Lattice gas on a chain with the infinite-range repulsion 64(1/2)ʳ, altered at short range

Each site of an infinite chain holds at most one classical particle, and every pair at distance r costs V(r) = 64(1/2)ʳ, except that V(3) = 2. Bound the least energy per site, E₀, over all configurations of density θ = 2/9, 3/10, 4/11 or 3/5.

Bounds, including those on the terms of a sum, are rounded outwards (lower ones down, upper ones up) after allowing for numerical error, so even a round value can move by one in the last place. Gaps come from the printed bounds.

Number the particles along the chain. The distance from one to its k-th successor is an integer with mean k/θ. If a potential U is convex, Jensen's inequality says that it costs least when that distance takes only the two nearest integers. Summing over k gives Hubbard's lower bound.

Here V = 32, 16, 2, 4, 2, 1, … is not convex, as its second difference is −4 at r = 4. The greatest convex U below V differs from it in U(4) = 13/8, U(5) = 5/4 and U(6) = 7/8.

Another bound treats distances below R exactly, by a linear program over the frequencies of R-site windows. The positive tail can be dropped, or kept as a convex potential by extending it linearly inwards. For R = 4 the extension is 10, 8 and 6 at r = 1, 2 and 3, which leaves 22, 8 and −4 for the windows. Hubbard's bound on the convex part is then added to theirs.

At θ = 2/9, k = 1 to 2 cost at least (U(4) + U(5))/2 = 1.4375 and U(9) = 0.125 per particle. Each further 2 in k adds 9 to the distances, and all those terms add at least 0.00611. The sum, times θ, gives E₀ ≥ 0.34858. The most even pattern, 100010000 repeated, has E ≤ 0.69581. Repeating 100100000 does better, with E ≤ 0.36313. So Hubbard's bound leaves a gap of 4.0% of that energy. The table gives the lower bounds from windows, with their gaps.

R | tail dropped | tail kept
4 | 0 (100%) | −0.19309 (153%)
6 | 0.22222 (39%) | 0.30691 (15%)
8 | 0.33333 (8.2%) | 0.36247 (0.18%)
10 | 0.36111 (0.56%) | 0.36247 (0.18%)

So 0.36247 ≤ E₀ ≤ 0.36313.

At θ = 3/10, k = 1 to 3 cost at least (2U(3) + U(4))/3 = 1.875, (U(6) + 2U(7))/3 = 0.625 and U(10) = 0.0625 per particle. Each further 3 in k adds 10 to the distances, and all those terms add at least 0.00722. The sum, times θ, gives E₀ ≥ 0.77091. The most even pattern, 1001001000 repeated, has E ≤ 1.02092. Domains that repeat 100100100100100000 on 3/5 and 100 on 2/5 of the chain do better, with E ≤ 0.83811. So Hubbard's bound leaves a gap of 8.0%.

R | tail dropped | tail kept
4 | 0.40000 (52%) | 0.62091 (26%)
6 | 0.53333 (36%) | 0.77091 (8.0%)
8 | 0.80000 (4.5%) | 0.82925 (1.1%)
10 | 0.83333 (0.57%) | 0.83550 (0.31%)

So 0.83550 ≤ E₀ ≤ 0.83811.

At θ = 4/11, k = 1 to 4 cost at least (U(2) + 3U(3))/4 = 5.5, (U(5) + U(6))/2 = 1.0625, (3U(8) + U(9))/4 ≥ 0.2187 and U(11) ≥ 0.0312 per particle. Each further 4 in k adds 11 to the distances, and all those terms add at least 0.0057. The sum, times θ, gives E₀ ≥ 2.4793. The most even pattern, 10100100100 repeated, has E ≤ 2.6385. No period of up to 18 sites does better. So Hubbard's bound leaves a gap of 6.0%.

R | tail dropped | tail kept
4 | 2.0000 (24%) | 2.4566 (6.9%)
6 | 2.2727 (14%) | 2.6043 (1.3%)
8 | 2.5454 (3.5%) | 2.6384 (0.0038%)
10 | 2.6250 (0.51%) | 2.6384 (0.0038%)

So 2.6384 ≤ E₀ ≤ 2.6385, which meet to within rounding.

At θ = 3/5, k = 1 to 3 cost at least (U(1) + 2U(2))/3 ≥ 21.333, (2U(3) + U(4))/3 = 1.875 and U(5) = 1.25 per particle. Each further 3 in k adds 5 to the distances, and all those terms add at least 0.926. The sum, times θ, gives E₀ ≥ 15.230. The most even pattern, 11010 repeated, has E ≤ 16.181. Domains that repeat 11011010010 on 11/35 and 11011010 on 24/35 of the chain do better, with E ≤ 16.178. So Hubbard's bound leaves a gap of 5.9%.

R | tail dropped | tail kept
4 | 13.600 (16%) | 15.780 (2.5%)
6 | 15.400 (4.8%) | 16.105 (0.45%)
8 | 15.957 (1.4%) | 16.166 (0.074%)
10 | 16.124 (0.33%) | 16.175 (0.019%)

So 16.175 ≤ E₀ ≤ 16.178.

The linear programs took 0.6 s.